Can H₆⁵⁺ as a piece of the body-centred cubic lattice hold together at any size?

Nuclei 1–6, each of charge 1, are fixed at (0,1,0), (1,0,1), (1,2,1), (2,1,0), (2,3,0) and (3,2,1), in units of a/√3. An electron in ℝ³, at distances r₁, …, r₆ from them, has H = −½Δ − 1/r₁ − … − 1/r₆ in atomic units. Does its ground energy E(a), plus the nuclear repulsion, ever fall below hydrogen's −0.5? If the charges are multiplied by t, below which t* does some size fall under the scaled atom's −0.5t²?

Bounds are rounded outwards (lower ones down, upper ones up), with coefficients of −1/a² rounded up and sizes after "up to" rounded down. The gap comes from the printed bounds.

The point group C₂h makes the sites within {1,2,5,6} and {3,4} equivalent. The repulsion is u/a with u = 7/1 + 4/1.15 + 2/1.63 + 2/1.91, which with exact distances is between 12.7 and 12.8. So H₆⁵⁺ can be bound only where B = a(−0.5 − E) exceeds u.

Large a. For any vector field F, ‖∇ψ + Fψ‖² ≥ 0 shows that E is above the least value of W = potential + ½div F − ½F². Take F radial, of size Z(1 − r²/(0.5a)²), within 0.5a of each nucleus Z, and zero elsewhere. There the other charges Z′, at distances xa, attract by at most Φ/a + Gr/a², with Φ = Σ Z′/x and G = Σ Z′/(x(x − 0.5)). So W ≥ −Z²/2 − Φ/a − Gr/a² + (Z²r²/2 − 2Zr)/(0.5a)². Minimizing over r leaves −Z²/2 − Φ/a − (2 + 0.25G/Z)²/(0.5a²). Outside, W is harmonic, and it jumps up on leaving a sphere, so it is no lower. With exact distances and Φ and G rounded up, E is above the least of these:
site 1: Φ = 2/1 + 1/1.15 + 1/1.63 + 1/1.91 ≈ 4.01 and G = 2/(1×0.5) + 1/(1.15×0.655) + 1/(1.63×1.13) + 1/(1.91×1.41) ≈ 6.24, giving −0.5 − 4.01/a − 25.4/a²;
site 3: Φ = 3/1 + 2/1.15 ≈ 4.74 and G = 3/(1×0.5) + 2/(1.15×0.655) ≈ 8.65, giving −0.5 − 4.74/a − 34.7/a².

Small a. E rises with a (Lieb–Simon) from the united atom's −18, so B ≤ u up to a = 12.7/17.5 ≥ 0.72. Birman–Schwinger floors carry that on. They keep 3 shells of Sturmians a site, and overstate the attraction by giving all later shells the next one's strength, 1/4:
E(0.72) ≥ −6.65 covers a ≤ 12.7/6.15, so up to 2.
E(2) ≥ −3.27 covers a ≤ 12.7/2.77, so up to 4.5.
From 4.5 on, the large-a formula gives B ≤ 12.5 ≤ 12.7. So no size of this H₆⁵⁺ is bound. With 1 and 2 shells the steps only get to 2.2 and 4.1. It takes 2 steps with 3 shells (20 ms) and 2 steps with 4 shells (30 ms).

Charges times t, at size a/t, have t² times the energy and t³ times the repulsion, so t* = sup B/u. (Below it the cluster beats one atom and bare nuclei, though it may still break up in other ways.) The floors below use 12 shells, or where starred Neumann bracketing with a sphere around each nucleus. Between rows E rises, and a²E lies above its chord, being a minimum of functions linear in a. That gives a ceiling on B throughout the stretch from the row before. The last column, from Gaussians, is uncertified.
a | E ≥ | B ≤ | B ≤, throughout | B ≈
0.5 | −8.281 | 3.90 | 4.15 | 3.89
1 | −5.285 | 4.79 | 4.79 | 4.78
1.5 | −3.920 | 5.13 | 5.13 | 5.13
2 | −3.135 | 5.27 | 5.27 | 5.27
2.5 | −2.623 | 5.31 | 5.31 | 5.30
3 | −2.264 | 5.30 | 5.32 | 5.28
4 | −1.797 | 5.19 | 5.30 | 5.17
5 | −1.514 | 5.07 | 5.19 | 5.03
6 | −1.334 | 5.01 | 5.08 | 4.91
8 | −1.135 | 5.08 | 5.13 | 4.79
10 | −1.040 | 5.40 | 5.40 | 4.75
12 | −0.9918 | 5.91 | 5.91 | 4.74
15 | −0.9529* | 6.80 | 6.80 | 4.74
20 | −0.8176* | 6.36 | 6.82 | 4.73
Beyond 20, the large-a formula gives B ≤ 6.48. At a = 2.5 a Sturmian trial function has E ≤ −2.617, so B reaches 5.29. The ceiling 6.82 comes from 15 ≤ a ≤ 20, where B is really about 4.73, so most of the slack there is in the floors. So 5.29/12.8 ≤ t* ≤ 6.82/12.7, or t* is in [0.413, 0.538], a gap of 30% of the lower end.